O(6) quantum rotors on the trellis lattice

Each site of the infinite trellis lattice (the 3.3.3.4.4 tiling, of ladders joined by zigzag bonds) has a unit vector n with 6 components, whose squared angular momentum L² has levels l(l + 4). A site has 2 leg bonds, 1 rung bond and 2 zigzag bonds.
H = ½ Σ L_i² − (2/3) Σ_leg n_i·n_j − 2 Σ_rung n_i·n_j − (4/3) Σ_zigzag n_i·n_j.
Bound the ground-state energy per site, e.

Bounds are rounded outwards (lower ones down, upper ones up). Gaps come from the printed bounds.

Write the coupling as −3n·γn, where the matrix γ has 1/9 on leg bonds, 1/3 on rung bonds and 2/9 on zigzag bonds. Then −1 ≤ γ ≤ 1, and dropping L² gives e ≥ −3. Next give each bond the share |γ_ij| of its ends' kinetic energy. Its ground state is rotation invariant, and there it is |γ_ij| times the pendulum L² − 6 cos θ, with cos θ = n_i·n_j, which is tridiagonal on the zonal harmonics C_l, since cos θ C_l = ((l + 4)C_(l+1) + l C_(l−1))/(2l + 4). Its off-diagonal entries are negative, so putting any positive numbers in place of the C_l bounds it by the least ratio of a row's value to its C_l. Successive ratios C_l/C_(l−1) = 0.182, 0.119, 0.101, 1, 1, … give at least −1.093. The shares add up to ½ per site, so e ≥ −0.547.

Completing a square gives L_i² ≥ div F_i − F_i² for any tangent field F_i. For a matrix B = b(γ), let F_i be the part of (Bn)_i tangent to the sphere, and s = n_i·(Bn)_i. Then L_i² ≥ 5(B_ii − s) + s² − (Bn)_i², and s² − 5s ≥ −25/4. What is left of H is a quadratic form in unit vectors, which its extreme eigenvalue bounds, so
e ≥ (5/2) tr b − 25/8 − ½ max(b² + 6γ),
with the trace taken per site and the maximum over −1 ≤ γ ≤ 1. Closed walks, with steps u = 1/9, v = 1/3 and w = 2/9, give tr γ² = 2u² + v² + 2w² = 19/81, tr γ³ = 6uw² = 8/243, tr γ⁴ = 6u⁴ + 12u²v² + 24u²w² + v⁴ + 8v²w² + 6w⁴ = 25/243 and tr γ⁵ = 60u³w² + 40uv²w² + 40uw⁴ ≈ 0.0393, while tr γ = 0.
b = 2.88 − 1.04γ has tr b = 2.88 and b² + 6γ = 8.2944 + 0.0096γ + 1.0816γ² ≤ 9.386, so e ≥ −0.618.
b = 2.81 − 1.12γ − 0.3γ² has tr b ≈ 2.73963 and b² + 6γ = 7.8961 − 0.2944γ − 0.4316γ² + 0.672γ³ + 0.09γ⁴ ≤ 7.934, so e ≥ −0.243.
b = 2.79 − 1.08γ − 0.27γ² − 0.11γ³ has tr b ≈ 2.72305 and b² + 6γ = 7.7841 − 0.0264γ − 0.3402γ² − 0.0306γ³ + 0.3105γ⁴ + 0.0594γ⁵ + 0.0121γ⁶ ≤ 7.785, so e ≥ −0.210.
The spherical model's b = √(7.4 − 6γ) has tr b ≥ 2.6571 by Gauss quadrature, so e ≥ −0.183.

From above, independent rotors with |ψ|² = exp(κ cos θ) have ⟨cos θ⟩ = m(κ) = I₃(κ)/I₂(κ) and energy (5/8)κm − 3m². No κ that was tried goes below 0. Let h = 6γn. The Jastrow state |ψ|² = exp(½β Σ n·h) has, by parts, the energy ((5/8)β − ½)⟨n·h⟩. Take β = 0.36. Given the neighbours, n·h has the mean |h|m(β|h|). As m(x)/x falls, |h| ≤ 6, and ⟨h²⟩ ≥ 76/9 by Griffiths' inequality, ⟨n·h⟩ ≥ (38/27)m(2.16) ≥ 0.4639, and e ≤ −0.127. Let |ψ|² be the distribution of the directions of Gaussian vectors, each component with covariance R = (6 + 3 − 6γ)^(−1/2). Their correlation ρ ≥ 0.05494, 0.1222 and 0.09287 across bonds gives ⟨n_i·n_j⟩ = (75π/256)ρ ₂F₁(½, ½; 4; ρ²) ≥ 0.05057, 0.1125 and 0.08552. The kinetic energy is ⅛ of the Fisher information under rotations, which forgetting the lengths can't raise. So it is at most (15/4)(R_ii (R⁻¹)_ii − 1) ≤ 0.1342, and e ≤ 0.1342 − 2/3 × 0.05057 − 0.1125 − 4/3 × 0.08552 ≤ −0.126.

The table collects the lower bounds, by the degree of b. Gaps to −0.127 are relative to the best trial state's |e|, 0.127.
method | e ≥ | gap | seconds
single bonds | −0.547 | 331% | –
degree 1 | −0.618 | 387% | 0.006
degree 2 | −0.243 | 91% | 0.007
degree 3 | −0.210 | 65% | 0.01
degree 5 | −0.185 | 46% | 0.01
degree 8 | −0.183 | 44% | 0.03
square root | −0.183 | 44% | 0.2
So −0.183 ≤ e ≤ −0.127. Second-order perturbation theory gives −(4/9 + 1/2 × 4 + 16/9)/30 ≈ −0.141, which isn't excluded. Spin waves give −3 + 5/2 × 2.349 ≈ 2.87, above a trial state.

With N components, the coupling scaled as N(N − 1), and the better lower bound's gap relative to the size of the upper bound:
N | factor | e ≥ (bonds) | e ≥ (square root) | e ≤ | state | gap
2 | 1/15 | −0.0377 | −0.0218 | −0.0087 | Jastrow | 151%
3 | 0.2 | −0.1118 | −0.0467 | −0.0259 | Jastrow | 80%
5 | 2/3 | −0.367 | −0.127 | −0.085 | Jastrow | 49%
9 | 2.4 | −1.304 | −0.408 | −0.320 | Gaussian | 28%
16 | 8 | −4.325 | −1.283 | −1.122 | Gaussian | 14%
32 | 496/15 | −17.77 | −5.12 | −4.79 | Gaussian | 6.9%